Two-mode Rabi model with a Kerr term: lowest level of a sector

A doublet (σz = ±1, σ₊ = σ₋† = |↑⟩⟨↓|) couples to untruncated oscillators a and b. In units of a's quantum,
H = a†a + b†b + 0.5σz + 0.1a†²a² + 0.3(ab + a†b†)(σ₊ + σ₋).
Enclose the lowest energy E among the states that H connects to |0,0,↓⟩ (no quanta in a, none in b).

Bounds are rounded outwards (lower ones down, upper ones up). Gaps, misses and percentage errors come from the printed numbers.

abσ₊ annihilates |0,0,↓⟩, and a†b†σ₊ and a†b†σ₋ alternately generate |0,0,↓⟩, |1,1,↑⟩, |2,2,↓⟩, |3,3,↑⟩, |4,4,↓⟩, …. In this chain d(n) = ⟨n|H|n⟩ and β(n) = ⟨n−1|H|n⟩², counting sites from 0.
|2j,2j,↓⟩: d(2j) = 2j + 2j − 0.5 + 0.1(2j)(2j−1) = 0.4j² + 3.8j − 0.5, β(2j) = 0.09(2j)².
|2j+1,2j+1,↑⟩: d(2j+1) = (2j+1) + (2j+1) + 0.5 + 0.1(2j+1)(2j) = 0.4j² + 4.2j + 2.5, β(2j+1) = 0.09(2j+1)².
Thus d = −0.5, 2.5, 3.7, 7.1, 8.7, 12.5, 14.5, 18.7, … and β = 0, 0.09, 0.36, 0.81, 1.44, 2.25, 3.24, 4.41, ….

For any weight q > 0, a link can lower the energy by at most qψ(n)² + (β/q)ψ(n−1)², by a completed square. So H ≥ diag R, with R(n) = d(n) − q(n) − β(n+1)/q(n+1) and q(0) = 0. The weights q(2j) = 2(2j) and q(2j+1) = 2(2j+1) give
R(2j) = 0.4j² + 3.8j − 0.5 − 2(2j) − 0.045(2j+1) = 0.4j² − 0.29j − 0.545,
R(2j+1) = 0.4j² + 4.2j + 2.5 − 2(2j+1) − 0.045(2j+2) = 0.4j² + 0.11j + 0.41.
So R = −0.545, 0.41, −0.435, 0.92, 0.475, … and E ≥ R(0) = −0.545.

Now keep sites 0 to 3 exact. Beyond site 3, R(n) ≥ R(4) = 0.475 ≥ x = −0.5307, so there the pivots of H − x, eliminated inwards by p(n) = d(n) − x − β(n+1)/p(n+1), are at least q(n). From q(4) = 8, rounding down:
p(3): 7.6307 − 1.44/8 → 7.4507
p(2): 4.2307 − 0.81/7.4507 → 4.1219
p(1): 3.0307 − 0.36/4.1219 → 2.9433
p(0): 0.0307 − 0.09/2.9433 → 0.0001
All are positive, so E ≥ −0.5307. The state ψ = (50, −5, 1) has Σψ² = 2526 and Σdψ² = −1250 + 62.5 + 3.7 = −1183.8, and the links subtract 2(250√0.09 + 5√0.36) ≥ 156, so ⟨H⟩ ≤ (−1183.8 − 156)/2526 ≤ −0.5304.

The coupling lowers the level by S = d(0) − E ≈ 0.0306. Each row is a separate certificate, whose pivots keep more digits than the worked ones.
last site kept | lower (pivots) | upper (chain cut there) | gap/S | time
1 | −0.53061 | −0.52970 | 0.030 | 3 ms
2 | −0.530585 | −0.530555 | 9.8e-4 | 3 ms
3 | −0.53057856 | −0.53057799 | 1.9e-5 | 3 ms
4 | −0.530578489 | −0.530578476 | 4.2e-7 | 3 ms

The bound −0.545 misses by 47% of S, of which 68% is ⟨R⟩ − R(0) and 32% the dropped squares. Uncertified, ⟨a†a⟩ ≈ 0.0107, ⟨b†b⟩ ≈ 0.0107 and ⟨σz⟩ ≈ −0.979.

Second-order perturbation theory about site 0 gives −0.5 − 0.09/3 ≈ −0.530000, which is too high by 1.9% of S. Fourth order adds (0.09/3²)(0.09/3 − 0.36/4.2) ≈ −0.000557, and the sum, −0.530557, is too high by 0.070% of S. Without the odd links (rotating-wave approximation) the lowest level is the unpaired |0,0,↓⟩, at −0.5, which is too high by 100% of S.

With the couplings scaled by λ, new round weights, and the miss and S taken from each row's upper bound:
λ | bound from the least R | E | its miss/S
0.25 | −0.502250 | [−0.501878, −0.501877] | 20%
0.5 | −0.50900 | [−0.50754, −0.50753] | 20%
1.5 | −0.6350 | [−0.5706, −0.5705] | 91%
2 | −0.6800 | [−0.6306, −0.6305] | 38%
3 | −0.950 | [−0.841, −0.840] | 32%